The hyperfine ground state of a metal ion with 13 nuclei

A spin 1/2, S₁, has H = Σ A S₁·I (model values, MHz) with 1 × ⁵⁹Co (I = 7/2, A = 60), 2 × ¹⁴N (I = 1, A = 40), 1 × ¹⁴N (I = 1, A = 20), 6 × ¹⁹F (I = 1/2, A = 8), 1 × ¹⁴N (I = 1, A = 2) and 2 × ³¹P (I = 1/2, A = −12). Bound the lowest energy E₀.

Bounds are rounded outwards (lower ones down, upper ones up), term by term in the sums for δ. Errors come from the printed bounds.

E₀ is at least the sum of the minima of H's parts, and for spins a ≤ b a dot product lies between −a(b+1) and ab. Nucleus by nucleus, E₀ ≥ −60×(1/2)×(7/2 + 1) − 2×40×(1/2)×(1 + 1) − 20×(1/2)×(1 + 1) − 6×8×(1/2)×(1/2 + 1) − 2×(1/2)×(1 + 1) − 2×12×(1/2)×(1/2) = −279.

Call the groups' total spins S₂ to S₇. A star of bonds has no sign problem, so by Perron–Frobenius the ground state has each at its largest size, K = 7/2 for S₂, 2×1 = 2 for S₃, 1 for S₄, 6×1/2 = 3 for S₅, 1 for S₆ and 2×1/2 = 1 for S₇. Lieb–Mattis gives its total spin, S = |7/2 + 2 + 1 + 3 + 1 − 1 − 1/2| = 9. The collinear state gives E₀ ≤ −(1/2)×(60×7/2 + 40×2 + 20×1 + 8×3 + 2×1 + 12×1) = −174, and group by group E₀ ≥ −60×(1/2)×(7/2 + 1) − 40×(1/2)×(2 + 1) − 20×(1/2)×(1 + 1) − 8×(1/2)×(3 + 1) − 2×(1/2)×(1 + 1) − 12×(1/2)×1 = −239.

Slice the couplings into nested layers, each with one coupling to a sum of spins S(…):
  20 S₁·S₂ ≥ −20×(1/2)×(7/2 + 1) = −45
  20 S₁·S(2,3) ≥ −20×(1/2)×(11/2 + 1) = −65
  12 S₁·S(2,3,4) ≥ −12×(1/2)×(13/2 + 1) = −45
  6 S₁·S(2,3,4,5) ≥ −6×(1/2)×(19/2 + 1) = −31.5
  2 S₁·S(2…6) ≥ −2×(1/2)×(21/2 + 1) = −11.5
  −12 S₁·S₇ ≥ −12×(1/2)×1 = −6
So E₀ ≥ −204.

The negative couplings give at least −6, and the positive ones can be treated better. For spin 1/2 and A > 0 the ground state has every group up and the central spin down, mixed with single flip-flops. Its energy is −ΣAK/2 − δ, where the secular equation reads δ = Σ A²K/(2ΣAK + 2δ − A). Here 2ΣAK = 672 and A²K = 60²×7/2 = 12600, 40²×2 = 3200, 20²×1 = 400, 8²×3 = 192, 2²×1 = 4. The right side falls with δ, so upper and lower bounds alternate, starting from half the largest A:
  δ ≤ 30 gives δ ≥ 12600/672 + 3200/692 + 400/712 + 192/724 + 4/730 ≥ 18.75 + 4.62 + 0.56 + 0.26 + 0.005 = 24.195
  δ ≥ 24.195 gives δ ≤ 12600/660.39 + 3200/680.39 + 400/700.39 + 192/712.39 + 4/718.39 ≤ 19.08 + 4.71 + 0.58 + 0.27 + 0.006 = 24.646
  δ ≤ 24.646 gives δ ≥ 12600/661.292 + 3200/681.292 + 400/701.292 + 192/713.292 + 4/719.292 ≥ 19.053 + 4.696 + 0.57 + 0.269 + 0.005 = 24.593
  δ ≥ 24.593 gives δ ≤ 12600/661.186 + 3200/681.186 + 400/701.186 + 192/713.186 + 4/719.186 ≤ 19.057 + 4.698 + 0.571 + 0.27 + 0.006 = 24.602
So E₀ ≥ −6 − (672/4 + 24.602) = −198.602.

From above, couple spins of sizes a and b to c (a ⊗ b → c), step by step. In a coupled state Sᵢ acts as gᵢS(X) (projection theorem), with g = 1 at first. Joining X to Y adds the energy G times the product S(X)·S(Y), where G = Σ A gᵢgⱼ over the bonds between them:
  Align S(2,3) to 11/2: g = 4/11 for spin 2 and 7/11 for spin 7/2.
  Align S(4,5) to 4: g = 1/4 for spin 1 and 3/4 for spin 3.
  S₁ with S(2,3), 1/2 ⊗ 11/2 → 5: product (30 − 0.75 − 35.75)/2 = −3.25, G = 60×(7/11) + 40×(4/11) = 580/11, energy −1885/11; g scales by (0.75 − 3.25)/30 = −1/12 and 13/12.
  S(1,2,3) with S(4,5), 5 ⊗ 4 → 9: product (90 − 30 − 20)/2 = 20, G = 20×(−1/12)×(1/4) + 8×(−1/12)×(3/4) = −11/12, energy −55/3; g scales by (30 + 20)/90 = 5/9 and 4/9.
  S(1…5) with S₇, 9 ⊗ 1 → 8: product (72 − 90 − 2)/2 = −10, G = −12×(−5/108) = 5/9, energy −50/9; g scales by (90 − 10)/72 = 10/9 and −1/9.
  S(1…5,7) with S₆, 8 ⊗ 1 → 9: product (90 − 72 − 2)/2 = 8, G = 2×(−25/486) = −25/243, energy −200/243.
So E₀ ≤ −1885/11 − 55/3 − 50/9 − 200/243 < −196.07, with S = 9.

Diagonalizing 74 states certifies −198.44 ≤ E₀ ≤ −198.43 MHz. Measured from the upper end, and relative to the 24.43 that it gains below the collinear state, the errors are 330% for nuclei, 166% for groups, 23% for layers, 0.70% for δ and 9.7% for the coupled state. At total Sᶻ = 9, ⟨Sᶻ⟩ ≈ −0.425 for S₁, 3.383 for S₂, 1.955 for S₃, 0.988 for S₄, 2.986 for S₅, 0.999 for S₆ and −0.885 for S₇, which add up to it apart from rounding.